Barta's bound for the XXZ model on a 16-site fragment of the simple cubic lattice

For 16 spins 1/2, H = Σ (SᵢˣSⱼˣ + SᵢʸSⱼʸ + 0.5 SᵢᶻSⱼᶻ) over 26 bonds: 1–2, 1–5, 2–6, 3–4, 3–5, 3–9, 4–6, 4–10, 5–6, 5–7, 5–11, 6–8, 6–12, 7–8, 7–13, 8–14, 9–10, 9–11, 10–12, 11–12, 11–13, 11–15, 12–14, 12–16, 13–14, 15–16. Bound the lowest energy E with total Sᶻ = 0, and the step from E to the lowest energy with Sᶻ = 1.

Bounds are rounded outwards (lower ones down, upper ones up) unless marked “about”, and the stars' minima are rounded down. Errors and the step's range come from the printed bounds.

Rotating the sublattice {1,3,6,7,10,11,14,16} by π about z (Marshall) makes every exchange element −1/2, so E ≥ min Hψ/ψ for any ψ > 0 on the 12,870 configurations with 8 spins down. If a counts antiparallel bonds, ψ = 1 has Hψ/ψ = 3.25 − 0.75a. As a is at most 26 and averages 26×2×8×8/(16×15) = 208/15, −16.25 ≤ E ≤ −7.150.

Take ψ = tᵃ with t = 1.19. Exchanging an antiparallel bond's spins adds −½t^(the change in a) to the diagonal energy. The worst configuration at each a:
a | configurations | down spins of the worst | Hψ/ψ
26 | 2 | {2,4,5,8,9,12,13,15} | −3.25 − ½(2t⁻² + 8t⁻⁴ + 4t⁻⁵ + 8t⁻⁶ + 4t⁻⁸) ≥ −8.695
24 | 4 | {1,4,5,8,9,12,13,15} | −2.75 − ½(t² + t⁻² + 13t⁻⁴ + 2t⁻⁵ + 6t⁻⁶ + t⁻⁸) ≥ −8.653
22 | 26 | {2,3,5,8,10,12,13,15} | −2.25 − ½(4 + 2t⁻² + 4t⁻³ + 12t⁻⁴) ≥ −9.136
21 | 40 | {2,4,5,8,9,11,12,13} | −2 − ½(t⁵ + t⁻¹ + 5t⁻² + t⁻³ + 8t⁻⁴ + t⁻⁵ + 4t⁻⁶) ≥ −8.584
20 | 106 | {1,3,6,8,10,12,13,15} | −1.75 − ½(4 + 4t⁻¹ + 10t⁻² + 2t⁻⁴) ≥ −9.461
19 | 136 | {2,3,5,8,10,11,12,13} | −1.5 − ½(t³ + t + 3 + t⁻¹ + 9t⁻² + t⁻³ + 3t⁻⁴) ≥ −9.081
18 | 580 | {2,3,5,7,10,12,14,15} | −1.25 − ½(12 + 4t⁻¹ + 2t⁻²) ≥ −9.637
17 | 704 | {1,4,6,8,9,11,12,13} | −1 − ½(t³ + 2t² + 2t + 4 + t⁻¹ + 7t⁻²) ≥ −9.341
16 | 1350 | {1,4,6,8,9,11,13,15} | −0.75 − ½(t⁴ + 3t² + 9 + 2t⁻¹ + t⁻²) ≥ −9.571
15 | 1904 | {2,4,6,8,9,11,12,13} | −0.5 − ½(t⁶ + t⁴ + t³ + t² + t + 4 + 6t⁻²) ≥ −9.187
14 | 2136 | {2,4,6,8,9,11,13,15} | −0.25 − ½(4t⁴ + 2t² + 8) ≥ −9.677
13 | 2328 | {2,5,6,7,9,10,11,12} | −½(t⁴ + 2t³ + 6t² + t + 3) ≥ −9.032
12 | 1650 | {1,4,5,7,10,11,13,15} | 0.25 − ½(4t⁴ + 6t² + 2) ≥ −9.009
11 | 1016 | {1,5,9…14} | 0.5 − ½(t⁵ + 3t⁴ + t³ + 4t² + 2) ≥ −8.376
10 | 594 | {1,2,9…14} | 0.75 − ½(6t⁴ + 4t³) ≥ −8.637
9 | 208 | {1,3,5,7,9,10,11,13} | 1 − ½(t⁸ + 3t⁴ + t³ + 3t² + 1) ≥ −7.486
8 | 80 | {1,3,5,7,9,11,13,15} | 1.25 − ½(2t⁸ + 4t⁴ + 2t²) ≥ −8.199
6 | 6 | {1…8} | 1.75 − ½(2t⁸ + 4t⁴) ≥ −6.283
So E ≥ −9.677. Raising t worsens the row a = 14, and lowering it a = 18. Numerically, those values of a hold 11% and 21% of the true state's weight.

For comparison, a star of d bonds with Sᶻ = m has its lowest level at −Δ/4 − ½√((d+1)²/4 + (Δ² − 1)m²) if |m| ≤ (d − 1)/2, where Δ = 0.5 is the zz coupling. Its polarized states, at Δd/4, lie higher. H is the sum of the stars of 2, 3 and 5 bonds around {1,3,6,7,10,11,14,16}, with the minima −0.125 − ½√(1.5² − 0.75×0.5²), −0.125 − 4/4 and −0.125 − 6/4, so E ≥ −2×0.844 − 4×1.125 − 2×1.625 = −9.438.

The eigenvector certifies −8.35447 ≤ E ≤ −8.35446. Barta's and Rayleigh's bounds, each optimized, with parameters counted after symmetry and errors relative to that upper end:
  tᵃ (1 parameter): −9.643 (15%) and −8.068 (3.4%)
  a factor per bond (7 parameters): −9.188 (10%) and −8.230 (1.5%)
  + pairs at distance 2 (15 parameters, 0.1 s): −8.837 (5.8%) and −8.324 (0.36%)
  + all pairs (22 parameters, 0.2 s): −8.730 (4.5%) and −8.333 (0.26%)
Rayleigh's best t is about 1.223, and at its unrounded value Barta's bound is about −10.2.

With 7 spins down, such functions give [−8.419, −8.092]. So by them alone the step lies between −8.419 + 8.333 = −0.086 and −8.092 + 8.73 = 0.638, which doesn't even show its sign. That sector's eigenvector certifies [−8.10531, −8.10530], and the two eigenvectors narrow the difference to [0.24915, 0.24917].